Cutting planes from counting electrons and coupling spins: 6 electrons in 5 orbitals of the triplet [CH]=N[NH] with its N3–H5 bond stretched to 1.85 Å

The triplet CH₂N₂ (SMILES [CH]=N[NH], with its heavy atoms numbered from the left), with its N3–H5 bond stretched from 1.02 to 1.85 Å. Bond lengths in Å: C–N2 1.28. We keep 6 electrons in 5 localized ROHF/6-31G* orbitals of the triplet, and freeze the other 16. Filled in the mean field: 1 = sp(N3), 2 = σ(N3–H5). Half filled: 3 = sp(C) + sp(N2), 4 = p(C) − p(N3). Empty: 5 = σ*(N3–H5).

H = Σ h_pq E_pq + ½ Σ (pq|rs)(E_pq E_rs − δ_qr E_ps), where E_pq = a_p†a_q + b_p†b_q, and a and b annihilate up and down electrons. Our bounds are for this finite model, defined by these rounded integrals, with h_pq = h_qp, (pq|rs) = (qp|rs) = (rs|pq) and all others zero. All energies are in millihartree.
h11 = −3064, h22 = −2296, h33 = −1575, h44 = −2389, h55 = −2144, h12 = −124, h13 = −67, h15 = −36, h23 = −28, h25 = −514, h35 = −31
(11|11) = 769, (11|22) = 442, (11|33) = 225, (11|44) = 519, (11|55) = 477, (22|22) = 478, (22|33) = 204, (22|44) = 361, (22|55) = 483, (33|33) = 516, (33|44) = 307, (33|55) = 213, (44|44) = 488, (44|55) = 387, (55|55) = 516
(12|12) = 47, (13|13) = 7, (14|14) = 77, (15|15) = 56, (23|23) = 15, (24|24) = 14, (25|25) = 177, (34|34) = 10, (35|35) = 16, (45|45) = 15
(11|12) = −6, (11|13) = 43, (11|15) = −15, (11|23) = −2, (11|25) = 186, (11|35) = 4, (22|12) = 37, (22|13) = 16, (22|15) = 33, (22|23) = −31, (22|25) = 22, (22|35) = 31, (33|12) = −12, (33|13) = −25, (33|15) = −8, (33|23) = 48, (33|25) = 34, (33|35) = −34, (44|12) = 4, (44|13) = 12, (44|15) = 2, (44|23) = 15, (44|25) = 137, (44|35) = −10, (55|12) = 26, (55|13) = 18, (55|15) = 27, (55|23) = −30, (55|25) = 34, (55|35) = 30
(12|13) = 1, (12|15) = 50, (12|23) = −5, (12|25) = 3, (12|35) = 5, (13|15) = 1, (13|23) = −5, (13|25) = 9, (13|35) = 3, (14|24) = 8, (14|45) = 8, (15|23) = −5, (15|25) = −2, (15|35) = 6, (23|25) = 28, (23|35) = −12, (24|34) = 2, (24|45) = 13, (25|35) = −27

How far can a lower bound on the energy E of the lowest triplet be raised by linear inequalities that can be derived by hand, with no new matrix conditions? The variational 2-RDM (two-electron reduced density matrix) lower bound, or bootstrap, is a semidefinite program. Its unknowns are the one- and two-body moments (expectation values), and it minimizes ⟨H⟩ under conditions that the true state meets. The moments that it finds, the minimizer, need not be those of any state. They can be taken real, and averaged over spin rotations and the changes of orbitals' signs that leave H unchanged. For an open shell, averaging over rotations makes the program smaller but the bound weaker. We start with the sum rules ⟨N⟩ = 6, ⟨E_pq N⟩ = 6⟨E_pq⟩ and ⟨S²⟩ = 2, and with ⟨O†O⟩ ≥ 0 for every O that removes two electrons (the P condition), adds two (Q) or moves one (G). At each step we try several further conditions, and keep the cheapest that gains at least two thirds as much as the best.

For orbital 1, say, n1 = E11, m1 = 2 − n1, q1 = n1 − 1, S1 is its spin, and z1, s1 and d1 project on zero, single and double occupation. A configuration lists the number of electrons in each orbital. The upper bound comes from a trial state, here the lowest triplet eigenvector, at −9026.177. Its main configurations, with their weights rounded down, are 22110 87.9%, 20112 9.0%, 21111 1.6%, 21012 0.38%, 20211 0.38%, 11112 0.32%. Numbers are computed in floating point unless they are called proved. Proved bounds are rounded outwards. Unproved energies and gains can be off by 1 in their last digit, as we round them so that they add up. Working uses the printed numbers, an expectation value given without working uses the unrounded moments, and a 0 may be a small number rounded.

Step 1. P, Q and G give −9030.929, which leaves a gap of 4.752. We show a few of the moments, rounded, in units of 10⁻⁴. We mostly pick ones that differ a lot from the trial state's, or that a test below depends on.
moment | meaning | trial state | minimizer
d5 | σ*(N3–H5) doubly occupied | 987 | 1104
m2n5 | holes in σ(N3–H5) times electrons in σ*(N3–H5) | 3998 | 4440
S2·S3 | spin correlation of σ(N3–H5) and orbital 3 | 25 | −319
S2·S4 | spin correlation of σ(N3–H5) and orbital 4 | −18 | 207
S4·S5 | spin correlation of orbital 4 and σ*(N3–H5) | −12 | 253
E32 | an electron from σ(N3–H5) to orbital 3 | 157 | 488
E52 | an electron from σ(N3–H5) to σ*(N3–H5) | 40 | −12
Against the trial state, the minimizer changes the terms of H that move no electrons by +9.11. Among the others, it saves most on moving an electron from σ(N3–H5) to σ*(N3–H5) (−4.11), then an electron from σ(N3–H5) to orbital 3 (−3.98), then a pair from σ(N3–H5) to σ*(N3–H5) (−2.75).

To find the numbered tests, we scan thousands of simple inequalities at the minimizer, and pick a few that it breaks, favouring short ones with a large estimated gain.

(1) An odd number of electrons in σ(N3–H5), orbital 4 and σ*(N3–H5) leaves a net spin. With Y = m2 + q4 − n5 and T = S2 − S4 + S5, Y + 2Tz is odd, so its square is at least 1, and averaging over rotations gives 3Y² + 4T² ≥ 3.
⟨Y²⟩ = ⟨1 + m2 + n5 + 2 z2 − s4 + 2 d5 + 2 m2q4 − 2 m2n5 − 2 q4n5⟩ = 10000 + 2321 + 2383 + 2(1072) − 9950 + 2(1104) + 2(−137) − 2(4440) − 2(−86) = 124
⟨T²⟩ = ⟨¾ s2 + ¾ s4 + ¾ s5 − 2 S2·S4 + 2 S2·S5 − 2 S4·S5⟩ = ¾(177) + ¾(9950) + ¾(175) − 2(207) + 2(26) − 2(253) = 6858.5
⟨3Y² + 4T² − 3⟩ = 3(124) + 4(6858.5) − 30000 = −2194, which is impossible. The trial state gives 2417. Mixing in 2194/4611 ≈ 48% of the trial state would repair it, so alone it can close at most that much of the gap.

(2) While orbital 4 holds one electron, the other orbitals have spin ½ or 3/2, to make 1 in all. Then S4·S = ½(S² + S4² − (S − S4)²) is 1 or −½. So S4·S ≤ s4.
⟨S4·S⟩ = ⟨¾ s4 + S1·S4 + S2·S4 + S3·S4 + S4·S5⟩ = ¾(9950) + 15 + 207 + 2434 + 253 = 10371.5
⟨s4 − S4·S⟩ = 9950 − 10371.5 = −421.5, which is impossible. The trial state gives 206. So alone it can close at most 421.5/627.5 ≈ 67% of the gap.

(3) The spin of orbital 4 can couple to σ*(N3–H5) only while that holds one electron, and S4·S5 is −¾ in a singlet and ¼ in a triplet. So S4·S5 ≤ ¼ s5.
⟨¼ s5 − S4·S5⟩ = ¼(175) − 253 ≈ −209, which is impossible. The trial state gives 65. So alone it can close at most 209/274 ≈ 76% of the gap.

A condition's cost is its number of Lagrange multipliers: one for an equation or inequality, and r(r + 1)/2 for each spin block with r rows, which makes 1000 for P, Q and G. Its gain is the rise in the bound when we add it and solve again.
condition | cost | gain
(1) alone | 1 | 0.204
(2) alone | 1 | 0.450
(3) alone | 1 | 0.358
(1), (2) and (3) | 3 | 0.568
(2) for every choice of orbitals | 5 | 0.706
(3) for every choice of orbitals | 20 | 0.485
(1) for every choice of orbitals | 30 | 0.204
We keep (1), (2) and (3), and the gap falls to 4.184.

Step 2.
moment | meaning | trial state | minimizer
m2q3 | holes in σ(N3–H5) times excess electrons in orbital 3 | 42 | 299
S2·S3 | spin correlation of σ(N3–H5) and orbital 3 | 25 | −256
S3·S5 | spin correlation of orbital 3 and σ*(N3–H5) | 22 | 168
E52 | an electron from σ(N3–H5) to σ*(N3–H5) | 40 | −58
E32² | a pair from σ(N3–H5) to orbital 3 | −7 | −196

(4) W = S2·S3 − S2·S4 vanishes unless σ(N3–H5) has an unpaired electron. If only orbital 3 has one too, W ≥ −¾, and if only 4 has, W ≥ −¼. If both have, W is 0 in the quartet and ±½√3 in the doublets. So, rounding down, W ≥ −⅞ s2.
⟨⅞ s2 + S2·S3 − S2·S4⟩ = ⅞(175) + (−256) − 69 ≈ −172, which is impossible. The trial state gives 249. So alone it can close at most 172/421 ≈ 41% of the gap.

(5) An odd number of electrons in sp(N3) and σ(N3–H5) leaves a net spin. With Y = m1 + m2 − 2 q3 − 1 and T = S1 + S2, Y + 2Tz is odd, so 3Y² + 4T² ≥ 3.
⟨Y²⟩ = ⟨5 − m1 − m2 + 4 q3 + 2 z1 + 2 z2 − 4 s3 + 2 m1m2 − 4 m1q3 − 4 m2q3⟩ = 50000 − 101 − 2379 + 4(−36) + 2(21) + 2(1102) − 4(9838) + 2(74) − 4(5) − 4(299) = 9202
⟨T²⟩ = ⟨¾ s1 + ¾ s2 + 2 S1·S2⟩ = ¾(59) + ¾(175) + 2(−30) = 115.5
⟨3Y² + 4T² − 3⟩ = 3(9202) + 4(115.5) − 30000 = −1932, which is impossible. The trial state gives 503. So alone it can close at most 1932/2435 ≈ 79% of the gap.

(6) An orbital that is empty or doubly occupied acts as a spin ½ (Anderson's pseudospin), which adding a pair flips. W = ¼[(n2 − 1)(n3 − 1) + (E23² + E32²)] is a product of the pseudospins of σ(N3–H5) and orbital 3. It is ¼ or −¾ if neither is singly occupied, and otherwise 0. So W ≥ −¾(1 − s3).
⟨¾(1 − s3) + W⟩ = ⟨¾ + ¼ q3 − ¾ s3 − ¼ m2q3 + ½ E32²⟩ = 7500 + ¼(−36) − ¾(9838) − ¼(299) + ½(−196) ≈ −60, which is impossible. The trial state gives 48. So alone it can close at most 60/108 ≈ 56% of the gap.

condition | cost | gain
(4) alone | 1 | 0.073
(5) alone | 1 | 0.095
(6) alone | 1 | 0.068
(4), (5) and (6) | 3 | 0.129
(6) for every choice of orbitals | 20 | 0.068
(5) for every choice of orbitals | 30 | 0.183
(4) for every choice of orbitals | 60 | 0.074
We keep (4), (5) and (6), and the gap falls to 4.055.

Step 3.
moment | meaning | trial state | minimizer
d5 | σ*(N3–H5) doubly occupied | 987 | 1066
m2n5 | holes in σ(N3–H5) times electrons in σ*(N3–H5) | 3998 | 4484
S2·S3 | spin correlation of σ(N3–H5) and orbital 3 | 25 | −137
S4·S5 | spin correlation of orbital 4 and σ*(N3–H5) | −12 | 74
E52 | an electron from σ(N3–H5) to σ*(N3–H5) | 40 | −22

(7) While σ*(N3–H5) holds one electron, the other orbitals have spin ½ or 3/2, to make 1 in all. Then S5·S = ½(S² + S5² − (S − S5)²) is 1 or −½. So S5·S ≤ s5.
⟨S5·S⟩ = ⟨¾ s5 + S1·S5 + S2·S5 + S3·S5 + S4·S5⟩ = ¾(298) + (−9) + 48 + 50 + 74 = 386.5
⟨s5 − S5·S⟩ = 298 − 386.5 = −88.5, which is impossible. The trial state gives 5.7.

(8) An odd number of electrons in sp(N3) and σ(N3–H5) leaves a net spin. With Y = m1 + m2 − 2 n5 + 1 and T = S1 + S2, Y + 2Tz is odd, so 3Y² + 4T² ≥ 3.
⟨Y²⟩ = ⟨1 + 3 m1 + 3 m2 + 2 z1 + 2 z2 + 8 d5 + 2 m1m2 − 4 m1n5 − 4 m2n5⟩ = 10000 + 3(104) + 3(2382) + 2(23) + 2(1084) + 8(1066) + 2(73) − 4(190) − 4(4484) = 9650
⟨T²⟩ = ⟨¾ s1 + ¾ s2 + 2 S1·S2⟩ = ¾(58) + ¾(214) + 2(−29) = 146
⟨3Y² + 4T² − 3⟩ = 3(9650) + 4(146) − 30000 = −466, which is impossible. The trial state gives 503. So alone it can close at most 466/969 ≈ 48% of the gap.

A triangle inequality says that the probabilities of an occupation pattern on three spin orbitals and of its opposite have a nonnegative sum.
condition | cost | gain
(7) alone | 1 | 0.046
(8) alone | 1 | 0.020
(7) and (8) | 2 | 0.069
(7) for every choice of orbitals | 5 | 0.046
(8) for every choice of orbitals | 30 | 0.065
all triangle inequalities | 240 | 0.035
We keep (7) alone, and the gap falls to 4.009.

Step 4.
moment | meaning | trial state | minimizer
z2 | σ(N3–H5) empty | 942 | 1083
S2·S4 | spin correlation of σ(N3–H5) and orbital 4 | −18 | 105
S4·S5 | spin correlation of orbital 4 and σ*(N3–H5) | −12 | 72
E32 | an electron from σ(N3–H5) to orbital 3 | 157 | 425
E52 | an electron from σ(N3–H5) to σ*(N3–H5) | 40 | −11
Against the trial state, the minimizer changes the terms of H that move no electrons by +8.13. Among the others, it saves most on moving an electron from σ(N3–H5) to σ*(N3–H5) (−6.17), then an electron from σ(N3–H5) to orbital 3 (−2.17), then a pair from σ(N3–H5) to σ*(N3–H5) (−2.16).

(9) The spin of orbital 4 can couple to σ(N3–H5) only while that holds one electron. So S2·S4 ≤ ¼ s2.
⟨¼ s2 − S2·S4⟩ = ¼(206) − 105 = −53.5, which is impossible. The trial state gives 77. So alone it can close at most 53.5/130.5 ≈ 41% of the gap.

condition | cost | gain
(9) alone | 1 | 0.018
(9) for every choice of orbitals | 20 | 0.020
(8) for every choice of orbitals | 30 | 0.057
all triangle inequalities | 240 | 0.034
We keep (8) for every choice of orbitals, and the gap falls to 3.952.

One more scan finds no promising inequality that differs much from the earlier tests, so we stop.

Erdahl's T1 condition is ⟨O†O + OO†⟩ ≥ 0 for any sum O of products of three annihilators. The three-body terms cancel. T2 is like T1, but for products of a creator followed by two annihilators. T2′ extends T2 by letting each of its two squares add its own single annihilators, on any of the same orbitals, to O.
These four additions cost 37, and close 17% of the gap. Leaving out each addition in turn would lose 0.451, 0.000, 0.038 and 0.057. So (4), (5) and (6) could now be dropped. For comparison, P, Q and G would leave 0.581 with all of T1 at a cost of 875, or 0.048 with all of T2′ at a cost of 10455. On top of all of T2′, our inequalities would add next to nothing.

For the member of the multiplet with Sz = S, which S₊ annihilates, instead of the average over rotations, P, Q and G alone would cost 2795 and leave an energy gap of 0.001.

For the conditions that we kept, the Lagrange multipliers write H as a constant plus terms with nonnegative expectation values (a sum-of-squares certificate, too long to print). Rounding them and the trial state, checking in exact arithmetic and rounding the result outwards proves −9030.129 ≤ E ≤ −9026.176.
Evaluating the certificate in the trial state shows where the remaining gap is, rounded so as to add up: 0.146 in P, 0.859 in Q, 2.383 in G, 0.466 in (1), (2) and (3), 0.004 in (7) and 0.094 in (8) for every choice of orbitals. The other condition has under 0.001.